Temple's bound for H₈⁷⁺ as a bicapped trigonal antiprism

Nuclei 1–3 (charge 1) are at height z = 0.8, 1.2 from the z axis, at azimuths 0°, 120° and 240°; nuclei 4–6 (charge 1) are at height z = −0.8, 1.2 from the z axis, at azimuths 60°, 180° and 300°; nucleus 7 (charge 1) is at (0,0,2); nucleus 8 (charge 1) is at (0,0,−2). They are held fixed. An electron in ℝ³, at distances r₁, …, r₈ from them, has H = −½Δ − 1/r₁ − … − 1/r₈ in atomic units. We enclose its ground energy E from a trial function's mean ⟨H⟩ and variance σ².

Bounds are rounded outwards (lower ones down, upper ones up), and gaps come from the printed numbers. Each basis's ⟨H⟩ and Eckart's numerator are rounded up, and ρ and Eckart's denominator down.

The point group D₃d makes the sites within {1–6} and {7,8} equivalent. The distances, which the sums use unrounded, are
site | to 1 | to 2 | to 3 | to 4 | to 5 | to 6 | to 7 | to 8 | others' charge/distance, summed | ⟨H⟩ in its 1s orbital
1 | 0 | 2.08 | 2.08 | 2 | 2.88 | 2 | 1.70 | 3.05 | 3.23 | −3.56
7 | 1.70 | 1.70 | 1.70 | 3.05 | 3.05 | 3.05 | 0 | 4 | 3.00 | −3.33

The ground state has no node, so the group leaves it unchanged, and all trial functions below are invariant too. If ρ is at most the next level of that symmetry, then ⟨(H−E)(H−ρ)⟩ ≥ 0, so E ≥ ⟨H⟩ − σ²/(ρ − ⟨H⟩) once ⟨H⟩ < ρ. Birman–Schwinger with N Sturmian shells on each of the 8 sites and a bounded tail certifies these floors under the first three such levels:
N | lowest | second | third | time
2 | −5.75 | −5.52 | −4.45 | 40 ms
4 | −4.41 | −3.32 | −2.60 | 40 ms
6 | −4.36 | −3.05 | −2.51 | 60 ms
8 | −4.35 | −3.01 | −2.50 | 0.1 s
12 | −4.35 | −3.00 | −2.50 | 0.6 s
17 | −4.341 | −2.993 | −2.491 | 3.9 s
So take ρ = −3.

As a first trial function u, add up
10e^(−0.6rᵢ²) + 5e^(−4rᵢ²) for i = 1–6;
3e^(−0.6rᵢ²) + 4e^(−4rᵢ²) for i = 7,8.
With T = −½Δ and V = T − H, normalized u has ⟨T⟩ = 0.50, ⟨V⟩ = 4.70, ‖Tu‖² = 0.844, 2⟨Tu,Vu⟩ = 6.087 and ⟨V²⟩ = 23.481. So ⟨H⟩ is in [−4.21, −4.20] and σ² = ‖Hu‖² − ⟨H⟩² ≈ 0.844 − 6.087 + 23.481 − 17.646, from unrounded integrals, is at most 0.593, which gives E ≥ −4.21 − 0.593/1.2 ≥ −4.71.

Now give each site Gaussians with exponents 0.03×2.5ʲ, j = 0–31 for s, 1–10 for p, 1–6 for d and 2–4 for f, and keep their combinations of that symmetry; the interval integrals take 18 s. Temple uses the Ritz vector, and Lehmann's bound is Temple's maximized over the basis, which grows in j or in angular momentum, whichever gives the smaller σ². The split is the percentage of σ² within 0.1 of a site, from 0.1 to 1, and beyond 1 (uncertified).
basis | size | ⟨H⟩ | σ² ≤ | split | Temple | Lehmann | its gap/(−E)
s, j≤3 | 8 | −4.185 | 0.827 | 25/48/27 | −4.89 | −4.83 | 15%
sp, j≤3 | 17 | −4.283 | 0.538 | 35/53/12 | −4.71 | −4.69 | 9.4%
sp, j≤6 | 32 | −4.331 | 0.287 | 76/17/7 | −4.55 | −4.53 | 4.6%
sp, j≤10 | 52 | −4.3324 | 0.0840 | 58/17/25 | −4.396 | −4.389 | 1.3%
sp, j≤15 | 62 | −4.3324 | 0.0409 | 15/35/50 | −4.364 | −4.355 | 0.52%
spd, j≤15 | 86 | −4.33984 | 0.00611 | 83/5/12 | −4.3445 | −4.3443 | 0.10%
spd, j≤20 | 96 | −4.33984 | 0.00160 | 34/18/48 | −4.3411 | −4.3409 | 0.024%
spdf, j≤20 | 114 | −4.339981 | 0.000536 | 96/2/2 | −4.34039 | −4.34038 | 0.0092%
spdf, j≤25 | 124 | −4.3399810 | 7.36×10⁻⁵ | 74/14/12 | −4.340036 | −4.340034 | 0.0012%
spdf, j≤31 | 136 | −4.3399810 | 2.52×10⁻⁵ | 24/40/36 | −4.340000 | −4.339999 | 0.00041%
In the last row Temple's bound is 2.52×10⁻⁵/1.34 ≈ 1.9×10⁻⁵ under ⟨H⟩, and beats the Sturmian floor −4.341.

Raising the top exponent from 2.7×10⁶ to 2.7×10⁸ divides σ² by 7.3 and lifts Temple's bound by 0.00035, while the unrounded ⟨H⟩ moves by less than 10⁻⁹. A missing cusp costs variance in proportion to (charge × ψ)² at the site. The best ψ has |ψ| = 0.26 at {1–6} and |ψ| = 0.17 at {7,8}, which, counting every site, predicts shares of 88% and 12%; within 0.1 of the sites, the row spdf, j≤20 has 88% and 12%. In the row sp, j≤15, Lehmann's vector cuts Temple's error, measured from −4.3399810, 1.6-fold although only 94% of it is the wanted state; 6% is the last row's second Ritz state, at −2.99.

Leaving out some of the 136 functions moves the two unrounded bounds as follows:
left out | ⟨H⟩ rises by | Lehmann falls by
j>10 | 6.4×10⁻⁶ | 0.034
exponents up to 0.075 | 4.4×10⁻⁷ | 2.1×10⁻⁶
p | 0.0011 | 0.0091
d | 0.0012 | 0.0047
f | 0.00014 | 0.00051
those on {1–6} | 0.045 | 0.18
those on {7,8} | 0.0032 | 0.0022

The second level's floor from N = 2, −5.52, is under E itself and can't serve as ρ. With ρ = −3.32 from N = 4, Temple's last gap would be 2.5×10⁻⁵ in place of 1.9×10⁻⁵. Ignoring symmetry, ρ couldn't exceed the first excited level, about −3.749 (uncertified), which would widen the gap at least 2.2-fold. Lehmann's method with two levels under ρ = −2.5 gives E ≥ −4.339994. Its floor for the second level of this symmetry, with the second Ritz value, puts that level in [−2.99119, −2.99101], which is [1.34879, 1.34899] above E. By Eckart's inequality, at most (⟨H⟩ − E)/(ρ − E) ≤ 1.3×10⁻⁵/1.33 ≤ 9.8×10⁻⁶ of the last Ritz vector's squared norm lies outside the true state. Altogether −4.339994 ≤ E ≤ −4.339981.